Handy–Bessis bounds for a planar rotor in the potential sin φ + cos 2φ − sin 3φ

A planar rotor has H = n² + V in units of its rotational constant, with V = sin φ + cos 2φ − sin 3φ and n = −i d/dφ on functions of period 2π. V has a local minimum of −3.00 at φ ≈ −1.57; local minima of −0.0563 at φ ≈ 0.653 and 2.49; a local maximum of 1.00 at φ ≈ 1.57; local maxima of 1.32 at φ ≈ −2.86 and −0.278. Bound the lowest level, E₀.

Bounds, including derived ones, are rounded outwards (lower ones down, upper ones up). Widths come from the printed numbers.

The lowest state has no node, so cₜ = ∫ψ cos tφ dφ and sₜ = ∫ψ sin tφ dφ are the moments of a positive measure. For a test function h, (H − E)h = R with
  R = −h″ + (sin φ + cos 2φ − sin 3φ − E)h.
At E = E₀, ∫Rψ dφ = 0. Taking h = cos tφ and sin tφ gives
  0.5cₜ₊₂ + [t² − E]cₜ + 0.5cₜ₋₂ − 0.5sₜ₊₃ + 0.5sₜ₊₁ − 0.5sₜ₋₁ + 0.5sₜ₋₃ = 0
  0.5cₜ₊₃ − 0.5cₜ₊₁ + 0.5cₜ₋₁ − 0.5cₜ₋₃ + 0.5sₜ₊₂ + [t² − E]sₜ + 0.5sₜ₋₂ = 0
With c₀ = 1, in terms of E, c₁, s₁, c₂, s₂ and c₃,
  s₃ = −E + s₁ + c₂
  c₄ = −1 + E − 2s₁ + 2Es₁ + c₂
  s₄ = 3c₁ − 2Ec₁ + c₃
  c₅ = −3c₁ + 2Ec₁ − 8s₂ + 2Es₂
  s₅ = −3s₁ + 2Es₁ + 10c₂ − 2Ec₂

Their Toeplitz matrix must be positive. Where that fails, some h has R > 0, which the integral above forbids at E₀. The table has the best bounds found as more moments are used, each with an exactly checked h. Diagonalization guides the search for E. The interval's width is relative to the first excitation energy, E₁ − E₀ ≈ 1.84.

moments up to | matrix size | E₀ | width | seconds
harmonic 4 | 5 | [−2.57, 1.25] | 2.1 | 0.02
harmonic 6 | 7 | [−1.33, 0.01] | 0.73 | 0.03
harmonic 8 | 9 | [−0.96, −0.82] | 0.076 | 0.04
harmonic 10 | 11 | [−0.8967, −0.8875] | 0.0050 | 0.06
harmonic 12 | 13 | [−0.89234, −0.89191] | 2.3×10⁻⁴ | 0.08
harmonic 14 | 15 | [−0.892132, −0.892117] | 8.2×10⁻⁶ | 0.1
harmonic 16 | 17 | [−0.89212479, −0.89212440] | 2.1×10⁻⁷ | 0.2
harmonic 20 | 21 | [−0.89212460, −0.89212459] | 5.4×10⁻⁹ | 0.3

E₀ is concave in the coefficient of sin 3φ in V, with slope ⟨sin 3φ⟩. The same method gives E₀ ≥ −0.9058636 at −1.05 and E₀ ≥ −0.8786514 at −0.95. The chords to E₀ ≤ −0.89212459 at −1 put ⟨sin 3φ⟩ in [0.2694, 0.2748], and diagonalization gives 0.2721.

Perturbation theory about the free rotor multiplies its lowest state by 1 + h₁ + h₂ + …, with
  h₁ = (−36 sin φ − 9 cos 2φ + 4 sin 3φ)/36
  h₂ = (−208800 sin φ − 68400 cos 2φ + 18000 sin 3φ + 11025 cos 4φ − 1872 sin 5φ − 400 cos 6φ)/259200
Its partial sums, of the terms as rounded, compare with the best bounds on E₀ as follows.

order | energy term | sum | (sum − nearer bound)/(E₁ − E₀)
0 and 1 | 0 | 0 | 0.48
2 | −49/72 ≈ −0.6806 | −0.6806 | 0.11
3 | −41/72 ≈ −0.5694 | −1.2500 | −0.19
4 | ≈ −0.1349 | −1.3849 | −0.27
5 | ≈ 0.4668 | −0.9181 | −0.014
6 | ≈ 0.7346 | −0.1835 | 0.39

Let E* be the lowest level for V = sin φ + 0.5 cos 2φ − sin 3φ. With test functions h,
  R = −h″ + (sin φ + 0.5 cos 2φ − sin 3φ − E)h
  0.25cₜ₊₂ + [t² − E]cₜ + 0.25cₜ₋₂ − 0.5sₜ₊₃ + 0.5sₜ₊₁ − 0.5sₜ₋₁ + 0.5sₜ₋₃ = 0
  0.5cₜ₊₃ − 0.5cₜ₊₁ + 0.5cₜ₋₁ − 0.5cₜ₋₃ + 0.25sₜ₊₂ + [t² − E]sₜ + 0.25sₜ₋₂ = 0
  s₃ = −E + s₁ + 0.5c₂
  c₄ = −1 + 0.5E − 2s₁ + 2Es₁ + 1.75c₂
  s₄ = 2.5c₁ − 2Ec₁ + 0.5c₃
Moments up to harmonic 20 put E* in [−0.65630731, −0.65630730], and E* − E₀ in [0.23581728, 0.23581730].